¹⁰²Zr in the d5/2–s1/2–d3/2–g7/2 shell model with pairing and quadrupole forces

¹⁰²Zr is modelled as twelve neutrons outside an inert ⁹⁰Zr core, in the finite basis of the orbits 1d5/2, 2s1/2, 1d3/2 and 0g7/2 at ε = 0, 1.2, 2 and 2.2 MeV. They interact only through pairing of time-reversed states, with G = 0.15 MeV (so that a J = 0 pair in one orbit gains (j + ½)G), and the force −0.04 MeV·(r₁r₂/b²)² P₂(cos θ₁₂) between distinct nucleons, for oscillator orbitals of length b. Bound the ground-state energy E, the lowest of 12,022 levels.

Bounds are rounded outwards (lower ones down, upper ones up). Gaps come from the printed numbers.

Some diagonal elements of the interaction V, in MeV:
s1/2–s1/2, J = 0: −0.15
s1/2–d3/2, J = 1, 2: 0.22, 0.04
s1/2–g7/2, J = 3, 4: 0, 0
d3/2–d3/2, J = 0, 2: −0.54, 0.15
d3/2–g7/2, J = 2…5: −0.18, 0.08, 0.07, 0.10
g7/2–g7/2, J = 0, 2, 4, 6: −0.89, −0.13, 0.10, 0.10
Between J = 0 pairs in d5/2, s1/2, d3/2, g7/2, V ≈ [−0.73, −0.65, −0.45, −0.54; −0.65, −0.15, −0.53, −0.30; −0.45, −0.53, −0.54, −0.69; −0.54, −0.30, −0.69, −0.89].

Average over all determinants of (d5/2)⁶ (s1/2)² (d3/2)⁴. Pair counts times means of the unrounded V are 15·0.0253 for d5/2–d5/2, 12·0.1120 for d5/2–s1/2, 24·0.0173 for d5/2–d3/2, 1·(−0.1500) for s1/2–s1/2, 8·0.1120 for s1/2–d3/2 and 6·0.0307 for d3/2–d3/2. With Σε = 10.4, this centroid gives E ≤ 13.47.

H is the sum over 66 pairs of V + (ε₁ + ε₂)/11, whose lowest eigenvalues are at least −1.965 (J = 0), −0.432 (J = 2), −0.215 (J = 4), −0.194 (J = 0), −0.166 (J = 1) and −0.100 (J = 2). So E ≥ 66·(−1.965) ≥ −129.69. By Yang's bound one pair state holds at most 12·10/(2·20) = 3 pairs, so filling the multiplets gives E ≥ 3·(−1.965) + 15·(−0.432) + 27·(−0.215) + 3·(−0.194) + 9·(−0.166) + 9·(−0.100) ≥ −21.16.

Minimizing ⟨H⟩ over two-body density matrices that obey necessary conditions gives a lower bound. Coupled to good angular momentum, the matrix has 94 entries. D, Q and G require ⟨O†O⟩ ≥ 0 for O = aa, a†a† and a†a, and T1 and T2 require ⟨O†O + OO†⟩ ≥ 0 for a†a†a† and a†a†a, in blocks labelled by the rank of O. Where a row's optimum clearly violates a block not yet imposed, one is named.
conditions | blocks, largest size | E ≥ | gap | violated eigenvalue | time
D | 7, 8 | −129.63 | 3365% | G(1): −9.1 | 20 ms
DQ | 14, 8 | −44.71 | 1309% | G(1): −3.0 | 40 ms
DG | 15, 13 | 7.13 | 54% | Q(2): −0.20 | 50 ms
DQG | 22, 13 | 7.68 | 40% | T2(7/2): −0.30 | 70 ms
+T1 | 31, 28 | 8.53 | 20% | T2(3/2): −0.066 | 0.2 s
+T2 | 41, 89 | 9.09 | 6.1% | – | 2 s
From above, Hartree–Fock (90 ms) gives 11.61, seniority 0 (20 states, 10 ms) gives 9.78 and diagonalization (12,022 states, 0.5 s) gives 9.34. So 9.09 ≤ E ≤ 9.34 MeV, with the lower bound from the +T2 row, whose own certificate isn't printed. Gaps to that upper bound are shares of 4.13 MeV, the trial state's gain below the centroid.

In the trial state, the DQG certificate's squares make up its gap of 1.66 MeV (G 61%, Q 27%, D 12%). Of its 8 G blocks, these matter most. Listed, from unrounded values, are the lowest eigenvalue at the DQ optimum, the MeV lost if the block is dropped, its squares' value in the trial state, and the main transitions in its leading square (where that is well determined).
block | eigenvalue | loss | value | transitions
(3) | −3.00 | 1.4 | 0.21 | 18% d3/2→d3/2, 15% s1/2→g7/2, 14% g7/2→d5/2
(1) | −3.00 | 1.1 | 0.05 | 46% d5/2→d5/2, 22% g7/2→g7/2, 18% g7/2→d5/2
(4) | −2.77 | 0.43 | 0.43 | 55% d3/2→d5/2, 16% g7/2→s1/2, 16% g7/2→d5/2
(2) | −3.00 | 0.30 | 0.17 | 40% g7/2→d5/2, 16% s1/2→d5/2, 14% d3/2→s1/2
(5) | −2.77 | 0.14 | 0.06 | 36% g7/2→d3/2, 35% d3/2→g7/2, 14% g7/2→g7/2
(0) | 2.34 | 0.063 | 0.08 | –

The orbits' occupations (uncertified), and the number of pairs in the fullest J = 0 state, with I the total spin:
optimum | d5/2 | s1/2 | d3/2 | g7/2 | pairs | ⟨I²⟩
DQ | 4.41 | 1.00 | 2.00 | 4.59 | 28.16 | −455.4
DQG | 5.18 | 0.84 | 2.01 | 3.97 | 2.30 | 0.1
+T1 | 5.39 | 1.06 | 1.78 | 3.77 | 2.38 | 0.007
+T2 | 5.54 | 1.11 | 1.72 | 3.63 | 2.15 | 0.7
Hartree–Fock | 5.96 | 1.42 | 1.17 | 3.45 | 0.99 | 15.9
seniority 0 | 5.73 | 1.24 | 1.63 | 3.40 | 2.34 | 0
diagonalization | 5.63 | 1.13 | 1.71 | 3.53 | 2.20 | 0

Neighbouring nuclei, with the same H, have these two lower bounds and upper bound:
nucleus | DQG | +T2 | E ≤
¹⁰⁰Zr | 3.77 | 5.00 | 5.28
¹⁰¹Zr | 5.56 | 6.94 | 8.21
¹⁰²Zr | 7.68 | 9.09 | 9.34
¹⁰³Zr | 10.26 | 11.46 | 12.64
¹⁰⁴Zr | 13.22 | 14.04 | 14.20
Removing a neutron from ¹⁰²Zr changes E by −2.40 to −0.88 MeV. E(¹⁰¹Zr) + E(¹⁰³Zr) − 2E(¹⁰²Zr) is between −0.28 and 2.67, which leaves its sign open.